Effective mass along ∇x from the ground state's density, in a face-centred cubic lattice with space group F4̄3m

In the infinite continuum, H = −∇² + (∇²√ρ)/√ρ has ground state √ρ, where

ρ = 1 − 0.9 C₁ + 1.4 C₂ + 0.15 C₃
C₁ = cos x cos y cos z
C₂ = sin x sin y sin z
C₃ = cos(2x + 2y) + cos(2x − 2y) + cyclic

For small k along ∇x the lowest band is φ|k|². Bound φ = m/m*, which is also a mean-field condensate's superfluid fraction at this density. “+ cyclic” adds the two images, under x → y → z → x, of all the terms before it in its sum.

Bounds are rounded outwards (lower ones down, upper ones up). Percentages come from the printed numbers.

For periodic u, the state √ρ exp(iκ(x + u)) has energy κ²J, where J = ⟨ρ|∇(x + u)|²⟩ is a mean over the cell. The best u is exact to order κ², so φ = min J. Subdividing the cell proves 0.15 ≤ ρ ≤ 3.31, so φ ≥ 0.15. By Cauchy–Schwarz, any conserved current also gives a lower bound. A uniform one gives φ ≥ 1/⟨1/ρ⟩ ≥ 0.64, and straight streamlines (Leggett) the mean of each line's harmonic mean, φ ≥ 0.66. At fixed x, ρ averages to 1, so no u(x) improves on φ ≤ 1.

Any u has a residual r = ∇·ρ∇(x + u), and correcting it would lower J by exactly ⟨r (−∇·ρ∇)⁻¹ r⟩. Replacing ρ there by its extremes puts the minimum between J − R/0.15 and J − R/3.31, where R = ⟨r (−∇²)⁻¹ r⟩. These 19 waves are needed, with −∇²f = tf:

wave | t | mean square
f₁ = cos x sin y sin z | 3 | 1/8
f₂ = sin x cos y cos z | 3 | 1/8
f₃ = sin 2x cos 2y + sin 2x cos 2z | 8 | 1/2
f₄ = sin 2x | 4 | 1/2
f₅ = sin 2y sin 2z | 8 | 1/4
f₆ = cos 3x sin y sin z | 11 | 1/8
f₇ = sin 3x cos y cos z | 11 | 1/8
f₈ = cos x sin 3y sin z + cos x sin y sin 3z | 11 | 1/4
f₉ = sin x cos 3y cos z + sin x cos y cos 3z | 11 | 1/4
f₁₀ = cos 2x sin 2y sin 2z | 12 | 1/8
f₁₁ = sin 2x cos 2y cos 2z | 12 | 1/8
f₁₂ = sin 4x | 16 | 1/2
f₁₃ = cos 3x sin 3y sin z + cos 3x sin y sin 3z | 19 | 1/4
f₁₄ = sin 3x cos 3y cos z + sin 3x cos y cos 3z | 19 | 1/4
f₁₅ = cos x sin 3y sin 3z | 19 | 1/8
f₁₆ = sin x cos 3y cos 3z | 19 | 1/8
f₁₇ = sin 4x cos 2y cos 2z | 24 | 1/8
f₁₈ = sin 2x cos 4y cos 2z + sin 2x cos 2y cos 4z | 24 | 1/4
f₁₉ = sin 4x cos 4y + sin 4x cos 4z | 32 | 1/2

∇x·∇C₁ = −f₂, ∇x·∇C₂ = f₁ and ∇x·∇C₃ = −4 f₃. So u = 0 has r = 1.4 f₁ + 0.9 f₂ − 0.6 f₃ and R = 1.4²×(1/8)/3 + 0.9²×(1/8)/3 + 0.6²×(1/2)/8 ≈ 0.1379, giving 0.08 ≤ φ ≤ 0.96, which gains nothing from below. Next vary u in f₁, f₂ and f₃.

−∇·(C₁∇f₁) = (1/2) f₅ + (3/4) f₁₀
−∇·(C₂∇f₁) = −(1/2) f₃ + (1/4) f₄ + (3/4) f₁₁
−∇·(C₃∇f₁) = (1/2) f₁ − 3 f₆ + (7/2) f₁₃ + (7/2) f₁₅
−∇·(C₁∇f₂) = (1/2) f₃ + (1/4) f₄ + (3/4) f₁₁
−∇·(C₂∇f₂) = (1/2) f₅ − (3/4) f₁₀
−∇·(C₃∇f₂) = (1/2) f₂ + 3 f₇ + (7/2) f₁₄ + (7/2) f₁₆
−∇·(C₁∇f₃) = 2 f₂ + 4 f₇ + 2 f₉ + 3 f₁₄
−∇·(C₂∇f₃) = −2 f₁ + 4 f₆ + 2 f₈ − 3 f₁₃
−∇·(C₃∇f₃) = 4 f₃ + 8 f₁₂ + 24 f₁₇ + 12 f₁₈ + 8 f₁₉

With coefficients c₁, c₂ and c₃, J = 1 − 0.35 c₁ − 0.225 c₂ + 0.6 c₃ + 0.384375 c₁² − 0.7 c₁c₃ + 0.384375 c₂² − 0.45 c₂c₃ + 4.3 c₃². Near its minimum, u = 0.44 f₁ + 0.28 f₂ − 0.02 f₃ has J ≈ 0.8860 and
r = −0.009 f₁ + 0.003 f₂ + 0.006 f₃ − 0.091 f₄ + 0.002 f₅ + 0.31 f₆ − 0.198 f₇ + 0.056 f₈ − 0.036 f₉ + 0.591 f₁₀ − 0.273 f₁₁ + 0.024 f₁₂ − 0.315 f₁₃ − 0.201 f₁₄ − 0.231 f₁₅ − 0.147 f₁₆ + 0.072 f₁₇ + 0.036 f₁₈ + 0.024 f₁₉.
Then R ≈ 0.00949 (its largest parts being 38% from f₁₀, 14% from f₁₃ and 12% from f₆), so 0.822 ≤ φ ≤ 0.884. The best u has the symmetry of ∇x·∇ρ, and all such waves up to a cutoff give:

symmetrized waves in u | J ≤ | φ ≥ | φ ≤ | width/(1 − φ) | time
5 with t ≤ 8 | 0.885 | 0.831 | 0.883 | 42% | 5 ms
11 with t ≤ 12 | 0.8773 | 0.8695 | 0.8769 | 5.9% | 1 ms
29 with t ≤ 27 | 0.87577 | 0.87477 | 0.87573 | 0.77% | 1 ms
66 with t ≤ 52 | 0.87557 | 0.87534 | 0.87556 | 0.18% | 13 ms
157 with t ≤ 99 | 0.8755154 | 0.8755073 | 0.8755151 | 0.0063% | 10 ms
346 with t ≤ 171 | 0.87551323 | 0.87551293 | 0.87551322 | 0.00023% | 68 ms

So 1.14218720 ≤ m*/m ≤ 1.14218759. Second order in ρ − 1 gives 1 − 0.1379, which is provably too low, by about 11% of 1 − φ.

Changing the modulation gives:

ρ | second order | certified φ
1 − 0.45 C₁ + 0.7 C₂ + 0.075 C₃ | 0.966 | [0.968, 0.969]
1 + 1.4 C₂ + 0.15 C₃ | 0.896 | [0.907, 0.908]
1 − 0.9 C₁ + 0.15 C₃ | 0.944 | [0.950, 0.951]